Umbrella motion of 2-bromoaniline

Let x measure the pyramidal distortion at N in 2-bromoaniline (SMILES Nc1ccccc1Br), as mass-weighted distance from planarity along a relaxed path, in units of 0.62 √u Å. In cm⁻¹, on the whole line,

H = −43.9 d²/dx² + V, V = −1176.5x² + 861.7x⁴.

V was fitted to MP2/def2-TZVP energies for |x| ≤ 1.0 (rms error 4 cm⁻¹); the rounded numbers define H. Bound the lowest even and odd levels, E₀ and E₁, and their difference δ. All claims are about this model, not about experiment.

Bounds, including derived ones and any figure marked "at most", are rounded outwards (lower ones down, upper ones up). Widths, ratios and the percentage come from the printed numbers.

V has minima of −401.6 at x = ±0.826, with harmonic quantum 642.8. A tangent to V as a function of x² is an oscillator that lies under it:

V ≈ −417.4 + 22.9864x² + 861.7(x² − 0.696)².

Dropping the last term gives E₀ ≥ −386, from −417.4 + √(43.9·22.9864). That falls short of the best upper bound below by 94% of the zero-point energy, 247.5. The tangent at x² = 0.78 gives E₁ ≥ −267, from −524.3 + 3√(43.9·167.752).

Bazley and Fox keep part of what was dropped: R² ≥ RPR for any projector P. For that take

V = −5825.092 + 3304.34x² + 861.7(x² − 2.6)².

Its oscillator has states |n⟩ at −5825.092 + 380.868(2n + 1), and R = x² − 2.6 has ⟨n|R|n⟩ = 0.05763(2n + 1) − 2.6 and ⟨n + 2|R|n⟩ = 0.05763√((n + 1)(n + 2)). The rest of V is 861.7R². With P on the first N states of a given parity, only finitely many levels move. For N = 1, R|0⟩ = −2.542|0⟩ + 0.0815|2⟩, so the even block is

[125.5, −178.6; −178.6, −3915.0],

with lowest eigenvalue at least −3923; the first unmoved even level is −2397. The smaller of the two bounds E₀, and is still below the tangent bound. Upper ends in the table are Ritz values in the same N + 1 states.

N | E₀ | E₁ | δ | width/final δ | time
1 | [−3923, −24] | [−3167, 90] | [−3143, 4013] | 100 | 6 ms
2 | [−2415, −107] | [−1670, −39] | [−1563, 2376] | 55 | 8 ms
4 | [−155.5, −153.6] | [−83.14, −82.33] | [70.4, 73.2] | 0.039 | 9 ms
6 | [−154.138, −154.073] | [−82.428, −82.408] | [71.645, 71.730] | 0.0012 | 9 ms
8 | [−154.07833, −154.07789] | [−82.41031, −82.41006] | [71.66758, 71.66827] | 9.6×10⁻⁶ | 10 ms
10 | [−154.0779324, −154.0779289] | [−82.4100890, −82.4100866] | [71.667839, 71.667846] | 9.8×10⁻⁸ | 10 ms

The two brackets separate at N = 4. At N = 4 the lower bound on E₀ is off by at most 1.5 and the upper one by at most 0.48. The last row also gives E₂ in [281.38054, 281.38057] and E₃ in [619.43535, 619.43541]. Since E₀ < V(0) = 0, the ground state of 2-bromoaniline dips at planarity; the higher eigenvalues of the last row's matrices show that exactly 2 levels lie below the barrier. E₃ − E₂ is 4.7 times δ. The semiclassical estimate 642.8·exp(−0.565)/√(eπ) = 125, with the barrier integral at the harmonic level, is 1.74 times δ.

With the same V and other masses, and R chosen afresh for each:

change | kinetic coefficient | N | E₀ | δ | lower end/71.667839
D for H on N | 25.6 | 10 | [−192.307, −192.306] | [25.726, 25.727] | 0.359
T for H on N | 18.9 | 10 | [−213.840, −213.839] | [12.473, 12.474] | 0.174

Gaps and ratios use the printed bounds unless stated. Intermediate decimals and uncertified values are each rounded from full precision. The final bounds are the row N = 10, and the worked block is the row N = 1.